Casimir bounds for Fe₇Mn as a polyhedron of 5 triangles, 2 quadrilaterals and 1 pentagon

Sites 1, 2, 3, 4, 6, 7, 8 are Fe³⁺ (s = 5/2); site 5 is Mn³⁺ (s = 2). H = Σ J Sᵢ·Sⱼ over 14 bonds (model values, cm⁻¹):
J = 50 on 1–2, 1–7, 3–4, 4–6
J = 20 on 1–5, 2–3, 2–8, 3–8, 4–5, 5–6, 5–7, 6–7, 6–8, 7–8
Bound E₀, the lowest of its 1,399,680 energies, by splitting H into solvable pieces.

Bounds are rounded outwards (lower ones down, upper ones up). Gaps, the slack and its shares come from the printed numbers.

If H is a sum of pieces, E₀ is at least the sum of their lowest eigenvalues. S(A) sums the spins on the sites A, so S(A)² = Σ s(s+1) + 2Σ Sᵢ·Sⱼ. Two such spins of sizes a and b, coupled to c (written a ⊗ b → c), have S(A)·S(B) = [c(c+1) − a(a+1) − b(b+1)]/2. Images are under (1 4)(2 3)(6 7).

Minimizing each bond, E₀ ≥ −4×50×(5/2)×(5/2 + 1) − 4×20×2×(5/2 + 1) − 6×20×(5/2)×(5/2 + 1) = −3360. That would need S₈·S(2,3,6,7) = −4×8.75 = −35, below its minimum −27.5.

A star is a site with some of its neighbours. A linear program shares the couplings among stars:
  10 S₅·S(1,4,6,7) ≥ −10×2×(10 + 1) = −220
  10 S₆·S(4,5,7,8) ≥ −10×(5/2)×(19/2 + 1) = −262.5; likewise S₇·S(1,5,6,8)
  10 S₈·S(2,3,6,7) ≥ −10×(5/2)×(10 + 1) = −275
  10 S₁·S(2,5,7) ≥ −10×(5/2)×(7 + 1) = −200; likewise S₄·S(3,5,6)
  10 S₂·S(1,3,8) ≥ −10×(5/2)×(15/2 + 1) = −212.5; likewise S₃·S(2,4,8)
  30 S₁·S(2,7) ≥ −30×(5/2)×(5 + 1) = −450; likewise S₄·S(3,6)
Pairs in several pieces get their full J: 30 + 2×10 = 50 on 1–2, 1–7; 2×10 = 20 on 1–5, 2–3, 2–8, 5–6, 6–7, 6–8 (and pairs equivalent by symmetry). So E₀ ≥ −220 − 2×262.5 − 275 − 2×200 − 2×212.5 − 2×450 = −2745. No weights do better: ⟨Sᵢ·Sⱼ⟩ = −8.75 on 1–2, 3–4; −5 on 1–5, 4–5; −6.25 on 1–7, 2–3, 2–8, 3–8, 4–6; −6 on 5–6, 5–7; −6.5 on 6–7; −7.5 on 6–8, 7–8 obeys all such inequalities at this energy. But it makes S(6,7,8)² = 26.25 + 2×(−6.5 − 2×7.5) = −16.75, below its minimum 0.75.

Adding triangles:
  30 S₁·S(2,7) ≥ −30×(5/2)×(5 + 1) = −450; likewise S₄·S(3,6)
  10 S(1,5,7)² ≥ 0; likewise S(4,5,6)²
  10 S(2,3,8)² ≥ 10×(1/2)×(3/2) = 7.5
  10 S(6,7,8)² ≥ 10×(1/2)×(3/2) = 7.5
  20 S₁·S₂ ≥ −20×(5/2)×(5/2 + 1) = −175; likewise S₃·S₄
Pairs in several pieces get their full J: 30 + 20 = 50 on 1–2, 1–7 (and pairs equivalent by symmetry). Subtract the squares' s(s+1) terms, 100×8.75 + 20×6 = 995. So E₀ ≥ −2×450 + 7.5 + 7.5 − 2×175 − 995 = −2230. Bicliques such as S(1,6)·S(5,7) gain nothing.

S(A)², S(B)² and S(A)·S(B) commute, so mixed pieces are solvable too, bonded or not:
  10 S₁·S(2,4,5,6,7) + 2.5 S(2,4,5,6,7)² is least at 5/2 ⊗ 5 → 5/2: 10×(−15) + 2.5×30 = −75 [2 images]
  5 S₂·S(1,3,4,6,8) + 1.15 S(1,3,4,6,8)² is least at 5/2 ⊗ 9/2 → 2: 5×(−13.75) + 1.15×24.75 = −40.2875 [2 images]
  −12.3 S₁·S(3,4,6,8) + 6.35 S(3,4,6,8)² is least at 5/2 ⊗ 2 → 9/2: −12.3×5 + 6.35×6 = −23.4 [2 images]
  −5 S₂·S(4,5,6,7) + 2.5 S(4,5,6,7)² is least at 5/2 ⊗ 5/2 → 5: −5×6.25 + 2.5×8.75 = −9.375 [2 images]
  −5 S₆·S(1,2,3) + 2.5 S(1,2,3)² is least at 5/2 ⊗ 5/2 → 5: −5×6.25 + 2.5×8.75 = −9.375 [2 images]
  15 S₁·S(2,7) − 5 S(2,7)² is least at 5/2 ⊗ 5 → 5/2: 15×(−15) − 5×30 = −375 [2 images]
  −5 S₁·S(6,8) + 2.5 S(6,8)² is least at 5/2 ⊗ 2 → 9/2: −5×5 + 2.5×6 = −10 [2 images]
Pairs in several pieces get their full J: 15 + 12.7 + 10 + 2×5 + 2.3 = 50 on 1–2, 1–7; 3×5 + 2.3 − 5 − 12.3 = 0 on 1–3; 2×10 + 2×2.3 − 2×12.3 = 0 on 1–4; 10 + 2×5 = 20 on 1–5; 10 + 2×5 + 2.3 − 2×5 − 12.3 = 0 on 1–6; 12.7 + 2×2.3 − 5 − 12.3 = 0 on 1–8; 4×5 = 20 on 2–3, 5–6, 6–7; 5 − 5 = 0 on 2–5; 2×5 − 2×5 = 0 on 2–6; 12.7 + 5 + 2.3 − 2×5 − 10 = 0 on 2–7; 12.7 + 5 + 2.3 = 20 on 2–8, 6–8 (and pairs equivalent by symmetry). Subtract the squares' s(s+1) terms, 102.3×8.75 + 10×6 = 955.125. So E₀ ≥ −2×75 − 2×40.2875 − 2×23.4 − 2×9.375 − 2×9.375 − 2×375 − 2×10 − 955.125 = −2040.

Any state's mean energy bounds E₀ from above. A collinear state with 2, 4, 7 down frustrates 1–5, 3–8, 5–6, 6–8 and gives −4×312.5 − 4×125 − 2×100 + 2×100 + 2×125 = −1500. In a coupled state Sᵢ acts as gᵢS(A) (projection theorem), with g = 1 at first. Joining A to B adds the energy K times the product S(A)·S(B), where K = Σ J gᵢgⱼ over the bonds between them:
  Align S(2,7) to 5: g = 1/2.
  Align S(3,6) to 5: g = 1/2.
  S₁ with S(2,7), 5/2 ⊗ 5 → 5/2: product (8.75 − 8.75 − 30)/2 = −15, K = 2×50×(1/2) = 50, energy −750; g scales by (8.75 − 15)/8.75 = −5/7 and 12/7.
  S(3,6) with S₄, 5 ⊗ 5/2 → 5/2: product (8.75 − 30 − 8.75)/2 = −15, K = 2×50×(1/2) = 50, energy −750; g scales by (30 − 15)/8.75 = 12/7 and −5/7.
  S(1,2,7) with S(3,4,6), 5/2 ⊗ 5/2 → 3: product (12 − 8.75 − 8.75)/2 = −2.75, K = 2×20×(6/7)×(6/7) = 1440/49, energy −3960/49; g scales by 1/2 and 1/2.
  S(1,2,3,4,6,7) with S₈, 3 ⊗ 5/2 → 1/2: product (0.75 − 12 − 8.75)/2 = −10, K = 4×20×(3/7) = 240/7, energy −2400/7; g scales by (12 − 10)/0.75 = 8/3 and −5/3.
  S(1,2,3,4,6,7,8) with S₅, 1/2 ⊗ 2 → 3/2: product (3.75 − 0.75 − 6)/2 = −1.5, K = 2×20×(−20/21) + 2×20×(8/7) = 160/21, energy −80/7.
So E₀ ≤ −2×750 − 3960/49 − 2400/7 − 80/7 = −94820/49, with S = 3/2.

method | certified E₀ | relative gap to −1961.7
14 bonds | ≥ −3360.0 | 71%
+ 60 stars | ≥ −2745.0 | 40%
+ 5 triangles | ≥ −2230.0 | 14%
+ 5 bicliques | ≥ −2230.0 | 14%
14 pieces as above | ≥ −2040.0 | 4.0%
best mixed pieces found (0.3 s) | ≥ −2036.6 | 3.8%
SDP, ⟨O†O⟩ ≥ 0 for O linear in the spins (16 moments, <0.1 s) | ≥ −2312.4 | 18%
SDP, O quadratic (230 moments, 0.1 s) | ≥ −1977.1 | 0.79%
collinear | ≤ −1500.0 | 24%
coupled | ≤ −1935.1 | 1.4%
matrix-product state (80 multiplets kept, S = 3/2, 2 s) | ≤ −1961.7 | 0

Uncertified ⟨Sᵢ·Sⱼ⟩, averaged over images, in the matrix-product state (coupled state in brackets): −7.53 (−7.50) on 1–2, 0.94 (1.43) on 1–5, −7.26 (−7.50) on 1–7, −3.60 (−2.02) on 2–3, −3.53 (−4.29) on 2–8, −2.32 (−1.71) on 5–6, −2.19 (−2.02) on 6–7, −4.24 (−4.29) on 6–8. The last split's slack, −1961.7 + 2040 = 78.3, divides among its pieces by how far their means in that state (from unrounded correlations) exceed their minima:
piece | mean | minimum | share with images
−5 S₂·S(4,5,6,7) + 2.5 S(4,5,6,7)² | 0.7 | −9.375 | 26%
10 S₁·S(2,4,5,6,7) + 2.5 S(2,4,5,6,7)² | −65.9 | −75 | 23%
−5 S₁·S(6,8) + 2.5 S(6,8)² | −4.3 | −10 | 15%
15 S₁·S(2,7) − 5 S(2,7)² | −370.0 | −375 | 13%
−5 S₆·S(1,2,3) + 2.5 S(1,2,3)² | −4.7 | −9.375 | 12%
−12.3 S₁·S(3,4,6,8) + 6.35 S(3,4,6,8)² | −19.3 | −23.4 | 10%
5 S₂·S(1,3,4,6,8) + 1.15 S(1,3,4,6,8)² | −39.70 | −40.2875 | 2%
Rounding makes the shares total 101%.